Delsarte–Yudin and Cohn–Woo three-point bounds for 33 particles on the sphere S⁴ with the Gaussian core exp(−2.5r²)

N = 33 classical particles lie on the unit sphere in ℝ⁵, and r is the chord between two. The energy E sums exp(−2.5r²) over all 528 pairs, and E₀ is its minimum.

Bounds are rounded outwards (lower ones down, upper ones up). The percentages that pairs and triples leave or close come from the printed bounds.

With t = x·y = 1 − r²/2, a pair has f(t) = exp(5t − 5). The zonal polynomials of S⁴ are P₁ = t, P₂ = (5t² − 1)/4, P₃ = (7t³ − 3t)/4, P₄ = (21t⁴ − 14t² + 1)/8, P₅ = (33t⁵ − 30t³ + 5t)/8, P₆ = (429t⁶ − 495t⁴ + 135t² − 5)/64, … By the addition theorem, each structure factor S_k = 1 + (2/33) Σ_pairs P_k(t) is a sum of squares. For h = Σ c_k P_k,
E = 544.5 c₀ − 16.5 h(1) + Σ_pairs (f − h) + 16.5 Σ_(k≥1) c_k S_k,
so E₀ ≥ 544.5 c₀ − 16.5 h(1) if h ≤ f and c₁, c₂, … ≥ 0.

Where should h touch f? The uniform moments are ⟨t^j⟩ = 0, 1/5, 0, 3/35, 0, 1/21, … If S₁ to S_m vanished, a particle's 32 partners would have Σ t^j = 33⟨t^j⟩ − 1 = −1, 28/5, −1, 64/35, −1, 4/7, … up to j = m. Rule m, the Gauss or Radau quadrature for these sums, puts w partners at each root t of a polynomial. As f's derivatives are nonnegative, its Hermite interpolant there is an h ≤ f. Each has c_k ≥ 0, and proves E₀ ≥ 16.5 Σ w f. The last column is the rule's own 1 + Σ w P_(m+1)(t), which no real configuration can make negative. All entries are calculated from the unrounded t and w.
m | polynomial | t (w) | f(t) | lower bound | S_(m+1)
1 | 32t + 1 | −1/32 (32) | 0.005763 | 3.04 | −7.0
2 | (t + 1)(155t − 23) | −1 (5.01), 0.148 (26.99) | 4.540×10⁻⁵, 0.01415 | 6.30 | −6.9
3 | 135t² + 20t − 23 | −0.493 (14.37), 0.345 (17.63) | 0.0005716, 0.03787 | 11.15 | −1.9
4 | (t + 1)(161t² − 6t − 23) | −1 (1.19), −0.360 (15.91), 0.397 (14.9) | 4.540×10⁻⁵, 0.001115, 0.04906 | 12.354 | −0.58
5 | 91t³ + 70t² − 19t − 10 | −0.864 (2.32), −0.313 (15.4), 0.407 (14.29) | 8.977×10⁻⁵, 0.001412, 0.05157 | 12.517 | 3.1
At m = 6, the rule has a root outside (−1, 1). Rule 5 has S₇ = 2.1, S₈ = −0.84, S₉ = 0.72, S₁₀ = 1.3, S₁₁ = 1.2. Imposing S_k ≥ 0 up to k = 20 gives 12.532.

For an explicit h of degree 5, round the nodes to −0.9, −0.9, −0.3, −0.3, 0.4, 0.4 (doubled where h is tangent). Calculated unrounded and shown to 6 decimals, f's divided differences are
order 0: 0.000075, 0.000075, 0.001503, 0.001503, 0.049787, 0.049787
order 1: 0.000374, 0.002381, 0.007517, 0.068977, 0.248935
order 2: 0.003345, 0.00856, 0.087799, 0.257084
order 3: 0.008693, 0.060953, 0.241835
order 4: 0.0402, 0.13914
order 5: 0.076108
h = 0.000075 + 0.000374(t + 0.9) + 0.003345(t + 0.9)² + 0.008693(t + 0.9)²(t + 0.3) + 0.0402(t + 0.9)²(t + 0.3)² + 0.076108(t + 0.9)²(t + 0.3)²(t − 0.4)
= 0.005944 + 0.030001t + 0.090236t² + 0.182803t³ + 0.192416t⁴ + 0.076108t⁵
= 0.040484 + 0.126466 P₁ + 0.174811 P₂ + 0.143995 P₃ + 0.073301 P₄ + 0.01845 P₅.
Here f − h = (t + 0.9)²(t + 0.3)²(t − 0.4)² f⁽⁶⁾(ξ)/720 ≥ 0, h(1) = 0.57751 and E₀ ≥ 12.51.

Could real particles follow rule 5? Call its shells A, B, C. The polynomials ℓ_a = Σ ℓ_ak P_k that are 1 on shell a and 0 on the others are 0.1039 − 0.1349 P₁ + 1.1425 P₂, 0.3821 − 1.1515 P₁ − 2.0174 P₂, 0.514 + 1.2863 P₁ + 0.8749 P₂. Sums of their products would be uniform averages, so a pair in shell c, at t, would carry 33 Σ ℓ_ak ℓ_bk P_k(t)/n_k − ℓ_a(1)δ_bc − ℓ_b(1)δ_ac triangles with the other sides a and b, where n_k = 1, 5, 14 counts harmonics. The table uses the unrounded t and ℓ, and takes each triangle on one of its sides.
ab on c | Gram determinant | count
AA on A | −2.526 | 0.129
AB on A | −1.056 | −0.495
AC on A | −0.05 | 1.684
BB on A | −0.11 | 3.807
BC on A | 0.21 | 12.085
CC on A | −0.363 | 0.516
BB on B | 0.646 | 6.43
BC on B | 0.718 | 7.394
CC on B | 0.467 | 5.073
CC on C | 0.638 | 7.735
The count is negative for AB on A. The count is positive, although a negative determinant forbids the triangle, for AA on A, AC on A, BB on A and CC on A.

For three distinct particles x, y, z let u = x·y, v = x·z, p = y·z − uv and q = (1 − u²)(1 − v²). The zonal polynomials of the azimuths about x become Q₀ = 1, Q₁ = p, Q₂ = (4p² − q)/3, Q₃ = 2p³ − pq, Q₄ = (16p⁴ − 12p²q + q²)/5, Q₅ = (16p⁵ − 16p³q + 3pq²)/3, … Averaged over triples, M_k[i, j] = 31⟨u^i v^j Q_k⟩ + ⟨u^(i+j) (1 − u²)^k⟩ is positive semidefinite, by the same addition theorem, and the Gram determinant requires q ≥ p². A semidefinite program adds this up to total degree D, and interval arithmetic verifies its bound.
D | moments | nearest shells t (w) with w > 0.06, uncertified | lower bound | seconds
10 | 66 | −1 (0.4), −0.92 (0.9), −0.47 (7.9), −0.2 (8.9), 0.41 (13.9) | 12.572 | 1.1
12 | 101 | …, −0.92 (0.8), −0.47 (7.5), −0.23 (8.9), 0.27 (2.3), 0.42 (12) | 12.608 | 1.2
14 | 146 | …, −0.51 (3.4), −0.35 (9.2), −0.11 (4.1), 0.32 (3.5), 0.43 (10.5) | 12.624 | 3.4
16 | 203 | −0.99 (0.8), −0.82 (0.6), −0.33 (15.9), 0.37 (13.5), 0.48 (1.2) | 12.6391 | 12
At D = 14 and 16 the partners aren't all resolved into sharp shells. Each t is a group's mean, and the rms spread about the means is 0.03 and 0.12.

The best of 1000 numerical descents has, numerically, 12 kinds of site, with t from −1 to 0.594. Its verified energy gives 12.6391 ≤ E₀ ≤ 12.7290. Random positions average 25.35, so the correlation energy (the amount that the upper bound saves) is 12.62. Pairs alone leave 1.6% of the correlation energy. Triples close 20.3% of that at D = 10, 38.6% at D = 12, 46.7% at D = 14 and 54.4% at D = 16, leaving 0.71%.

At D = 12 the gain over pairs (uncertified) falls to 90% without M₀, 20% without M₁, 45% without M₂ and 71% without M₃. It stays above 95% without any one of q ≥ p², M₄ and M₅. These tests don't cover the other constraints. At D = 16, S₁ to S₉ are 0, 0.00079, 0, 0.0019, 0.056, 3.6, 0.59, 0.86, 0.13 in the relaxed optimum (where 0 means under 10⁻⁴) and 7.8×10⁻⁸, 0.0011, 0.0058, 0.011, 0.073, 3.7, 0.31, 0.91, 0.16 in the trial. On the trial, the certificate's slack comes from penalized triangles (41%), M₂ (14%), M₄ (14%), M₃ (13%), M₁ (8%), M₀ (7%) and smaller terms (3%).